Width of the second band of the optical superlattice 8 cos 2x − 6 cos 4x − 12 cos 6x

An atom on the infinite line has H = −d²/dx² + V with V = 8 cos 2x − 6 cos 4x − 12 cos 6x, of period π, in recoil units. Bound the width of band 2, counting the lowest as 1.

Bounds are rounded outwards (lower ones down, upper ones up). Percentages, and bounds on the width for this V, come from the printed numbers.

V is even, so by Floquet theory gap n lies between the levels aₙ and bₙ that grow out of cos nx and sin nx. Band 2 runs from max(a₁, b₁) to min(a₂, b₂), and bounding all four as below shows that these are a₁ and b₂. Subdividing the period proves V ≥ v = −14.5, against −26 from the amplitudes alone.

a₁ is the lowest level among cos x, cos 3x, cos 5x, …, where
V cos x = 4 cos x + cos 3x − 9 cos 5x − 6 cos 7x
V cos 3x = cos x − 6 cos 3x + 4 cos 5x − 3 cos 7x − 6 cos 9x
V cos 5x = −9 cos x + 4 cos 3x + 4 cos 7x − 3 cos 9x − 6 cos 11x
V cos 7x = −6 cos x − 3 cos 3x + 4 cos 5x + 4 cos 9x − 3 cos 11x − 6 cos 13x
V cos 9x = −6 cos 3x − 3 cos 5x + 4 cos 7x + 4 cos 11x − 3 cos 13x − 6 cos 15x
Twice the mean of f(H − E)g, for f and g up to cos 9x, is the matrix

  [5 − E, 1, −9, −6, 0]
  [1, 3 − E, 4, −3, −6]
  [−9, 4, 25 − E, 4, −3]
  [−6, −3, 4, 49 − E, 4]
  [0, −6, −3, 4, 81 − E]

At E = −0.465 its pivots in Gaussian elimination (exact in sign) are 5.47, 3.28, 0.928, 34.4 and −0.249. As one is negative, min–max gives a₁ < −0.465. On the omitted waves H − E ≥ q² + v − E, where q ≥ 11 is the wave number. So the Schur complement is at least the matrix minus Σ uuᵀ/(q² + v − E), with u each wave's column of couplings. For the lower bound take E = −0.513:

omitted | u | denominator
cos 11x | (0, 0, −6, −3, 4) | 121 − 14.5 + 0.513 = 107.013
cos 13x | (0, 0, 0, −6, −3) | 169 − 14.5 + 0.513 = 155.013
cos 15x | (0, 0, 0, 0, −6) | 225 − 14.5 + 0.513 = 211.013

The entries that change are
(3, 3): 25.513 − 36/107.013 ≈ 25.1766
(3, 4): 4 − 18/107.013 ≈ 3.8318
(3, 5): −3 + 24/107.013 ≈ −2.7757
(4, 4): 49.513 − 9/107.013 − 36/155.013 ≈ 49.1967
(4, 5): 4 + 12/107.013 − 18/155.013 ≈ 3.9960
(5, 5): 81.513 − 16/107.013 − 9/155.013 − 36/211.013 ≈ 81.1348

The pivots become 5.51, 3.33, 0.962, 33.8 and 0.225. As none is negative, a₁ ≥ −0.513.

b₂ is the lowest level among sin 2x, sin 4x, sin 6x, …, where
V sin 2x = 3 sin 2x + 10 sin 4x − 3 sin 6x − 6 sin 8x
V sin 4x = 10 sin 2x + 4 sin 6x − 3 sin 8x − 6 sin 10x
V sin 6x = −3 sin 2x + 4 sin 4x + 4 sin 8x − 3 sin 10x − 6 sin 12x
V sin 8x = −6 sin 2x − 3 sin 4x + 4 sin 6x + 4 sin 10x − 3 sin 12x − 6 sin 14x
V sin 10x = −6 sin 4x − 3 sin 6x + 4 sin 8x + 4 sin 12x − 3 sin 14x − 6 sin 16x
Up to sin 10x the matrix is

  [7 − E, 10, −3, −6, 0]
  [10, 16 − E, 4, −3, −6]
  [−3, 4, 36 − E, 4, −3]
  [−6, −3, 4, 64 − E, 4]
  [0, −6, −3, 4, 100 − E]

At E = −0.297 its pivots are 7.30, 2.59, 9.69, 26.2 and −0.862. As one is negative, b₂ < −0.297. For the lower bound take E = −0.306:

omitted | u | denominator
sin 12x | (0, 0, −6, −3, 4) | 144 − 14.5 + 0.306 = 129.806
sin 14x | (0, 0, 0, −6, −3) | 196 − 14.5 + 0.306 = 181.806
sin 16x | (0, 0, 0, 0, −6) | 256 − 14.5 + 0.306 = 241.806

The entries that change are
(3, 3): 36.306 − 36/129.806 ≈ 36.02866
(3, 4): 4 − 18/129.806 ≈ 3.86133
(3, 5): −3 + 24/129.806 ≈ −2.81511
(4, 4): 64.306 − 9/129.806 − 36/181.806 ≈ 64.03865
(4, 5): 4 + 12/129.806 − 18/181.806 ≈ 3.99344
(5, 5): 100.306 − 16/129.806 − 9/181.806 − 36/241.806 ≈ 99.98436

The pivots become 7.31, 2.62, 9.70, 26.4 and 0.311. As none is negative, b₂ ≥ −0.306.

So 0.159 ≤ b₂ − a₁ ≤ 0.216. With other numbers of waves in each sector:

waves | a₁ | b₂ | uncertainty/width | time
1 | [−6, 6] | [−7, 8] | 1.3×10⁴% | 3 ms
2 | [−3.7, 2.6] | [−0.9, 0.6] | 3859% | 2 ms
3 | [−0.53, −0.34] | [−0.35, −0.07] | 233% | 2 ms
4 | [−0.53, −0.37] | [−0.32, −0.20] | 139% | 2 ms
5 | [−0.513, −0.465] | [−0.3058, −0.2978] | 28% | 4 ms
6 | [−0.50697, −0.50678] | [−0.30486, −0.30459] | 0.23% | 3 ms
7 | [−0.50697, −0.50679] | [−0.30486, −0.30472] | 0.16% | 3 ms
8 | [−0.506958, −0.506910] | [−0.3048463, −0.3048392] | 0.027% | 3 ms
9 | [−0.50695508, −0.50695496] | [−0.30484589, −0.30484583] | 8.9×10⁻⁵% | 3 ms

The width therefore lies in [0.20210907, 0.20210925], about 6.7% of the free value 4 − 1. Against b₂ ≈ −0.304846, the upper bound from five waves, −0.297803, is 0.007043 too high and the lower one, −0.305701, is 0.000855 too low. Using the smallest denominator throughout would leave it 0.001057 too low. Aronszajn's projection of V − v on the same waves leaves it 0.000449 too low.

A band's Wannier function is centred on x = 0 if its two edges have the same parity, and on π/2 otherwise (Kohn, Zak). Certified with up to 24 waves, and rounded outwards:

band | bottom | top | centre
1 | a₀ ≥ −6.024 | b₁ ≤ −6.007 | π/2
2 | a₁ ≥ −0.507 | b₂ ≤ −0.304 | π/2
3 | a₂ ≥ 3.087 | a₃ ≤ 3.491 | 0
4 | b₃ ≥ 13.955 | a₄ ≤ 15.362 | π/2

Changing one amplitude:

amplitude of cos 6x | width of band 2
12 | [0.604, 0.605]
0 | [0.937, 0.938]
−6 | [0.438, 0.439]
−12 | [0.202, 0.203]
−24 | [0.0491, 0.0492]
−36 | [0.0140, 0.0141]